Enclosing the natural occupation numbers of hexafluorobenzene

Hexafluorobenzene, C₆F₆, has the SMILES Fc1c(F)c(F)c(F)c(F)c1F, whose order numbers its heavy atoms. It is held planar, with these (y, z) in Å and their images under y → −y and z → −z: F1 (0, 2.73), C2 (0, 1.39), C3 (−1.21, 0.70), F4 (−2.36, 1.37). Ĥ is the Coulomb Hamiltonian of 16 of its 18 valence π electrons (74 electrons in all are frozen) in 11 orbitals: π₂² π₃² π₄² π₅² π₆² π₇² π₈² π₉² of Hartree–Fock (RHF) in 6-31G, and the 3 virtual π combinations closest to the STO-3G space. Its rounded integrals define a finite-basis problem, not the continuum one. Energies are in mEh, with totals counted from E(RHF) = −823.488 Eh. The Fock levels are π₂ −762, π₃ −759 (25% each on F1 and F8), π₄ −736, π₅ −733 (32% each on F1 and F8), π₆ −727 (18% each on F1 and F8), π₇ −557, π₈ −414 (27% each on C2 and C7), π₉ −411, π₁₀ 117, π₁₁ 120 (31% each on C2 and C7) and π₁₂ 341. Percentages are uncertified weights of orbitals on atoms and, below, of vectors in excitations i → a of the RHF determinant (only the largest are listed).

ψ is the lowest of 2335 ¹Ag states (in D₂h), and n₁ ≥ … ≥ n₁₁ are the eigenvalues of its spin-summed one-electron density matrix. Given sharp floors L under its energy and β under the next level, bound them from the energies E and occupations of trial states φ: the normalized Møller–Plesset wavefunctions through a given order. Bounds are rounded outwards. Widths are taken from the printed bounds; other table entries, intermediate steps and diagnostics use unrounded values.

As an exception, sums of occupations come from their rounded bounds. The margin (±) from Weyl's inequality is rounded up.

The second ¹Ag level (33% π₇ → π₁₁), rounded down, is β = 281. A verified Cholesky factorization of Ĥ − β plus a rank-one term proves that only ψ lies below it (this step needs the whole matrix, and is not timed below). A converged Temple bound gives L ≈ −71.0632. By Eckart, the angle between φ and ψ has sin²θ ≤ (E − L)/(β − L). Half of any orbital's occupation is a probability, sin²α, and no measurement separates two states by more than their angle, so α moves by at most θ. By min–max this holds for each n_k.

Order 2 lies 4.9424 above L, so θ ≤ arcsin √(4.9424/352.063) ≈ 0.1188. Its n₉ = 0.0525 has α = 0.1627, so ψ's lies between 2 sin²(0.1627 − θ) and 2 sin²(0.1627 + θ), in [0.003, 0.155]. Its n₈ = 1.9477 has α = 1.4084, so ψ's lies between 2 sin²(1.4084 − θ) and 2 sin²(1.4084 + θ), in [1.846, 1.997]. Weyl's inequality with the trace distance gives only n₉ = 0.0525 ± 0.237, which does not even prove it positive. The last column divides by the uncertified true n₉ = 0.0905.
φ | dimension | ms to find φ | E − L | θ ≤ | true θ (uncertified) | n₈ of φ | of ψ | n₉ of φ | of ψ | width/n₉
RHF | 1 | <0.1 | 71.1 | 0.466 | 0.33 | 2 | [1.596, 2] | 0 | [0, 0.404] | 4.5
order 1 | 92 | 4 | 15.8 | 0.214 | 0.17 | 1.9711 | [1.784, 2] | 0.0292 | [0, 0.216] | 2.4
order 2 | 1261 | 8 | 4.94 | 0.119 | 0.094 | 1.9477 | [1.846, 1.997] | 0.0525 | [0.003, 0.155] | 1.7
order 3 | 2335 | 12 | 1.54 | 0.0661 | 0.052 | 1.9320 | [1.876, 1.972] | 0.0683 | [0.028, 0.125] | 1.1
order 4 | 2335 | 16 | 0.448 | 0.0357 | 0.027 | 1.9219 | [1.891, 1.948] | 0.0784 | [0.053, 0.109] | 0.62
order 6 | 2335 | 24 | 0.0294 | 0.00914 | 0.0065 | 1.9125 | [1.904, 1.920] | 0.0877 | [0.080, 0.096] | 0.18
order 8 | 2335 | 32 | 0.00121 | 0.00186 | 0.0010 | 1.9100 | [1.9084, 1.9116] | 0.0902 | [0.0887, 0.0918] | 0.034

With order 8's θ ≤ 0.00186:
occupation | φ's natural orbital | in φ | α | in ψ
n₁ | 95% π₃ | 1.9998 | 1.5600 | [1.99968, 1.99985]
n₂ | 96% π₂ | 1.9998 | 1.5598 | [1.99967, 1.99984]
n₃ | 99% π₆ | 1.9995 | 1.5554 | [1.99940, 1.99964]
n₄ | 100% π₅ | 1.9994 | 1.5539 | [1.99929, 1.99955]
n₅ | 100% π₄ | 1.9994 | 1.5537 | [1.99928, 1.99954]
n₆ | 100% π₇ | 1.9701 | 1.4481 | [1.9691, 1.9710]
n₇ | 96% π₈ | 1.9116 | 1.3590 | [1.9100, 1.9132]
n₈ | 96% π₉ | 1.9100 | 1.3571 | [1.9084, 1.9116]
n₉ | 100% π₁₀ | 0.0902 | 0.2140 | [0.0887, 0.0918]
n₁₀ | 100% π₁₁ | 0.0887 | 0.2122 | [0.0871, 0.0903]
n₁₁ | 100% π₁₂ | 0.0315 | 0.1258 | [0.0305, 0.0325]

The weak occupations, from n₉ on, add up to [0.2063, 0.2146], while 16 less the others gives [0.2057, 0.2152]. Between 0.02 and 1.98, a common rule for choosing active orbitals, lie n₆ to n₁₁, and provably no others. Lowering L by 0.1 would widen n₉ to [0.076, 0.105], by 1 to [0.051, 0.140] and by 10 to [0.004, 0.277].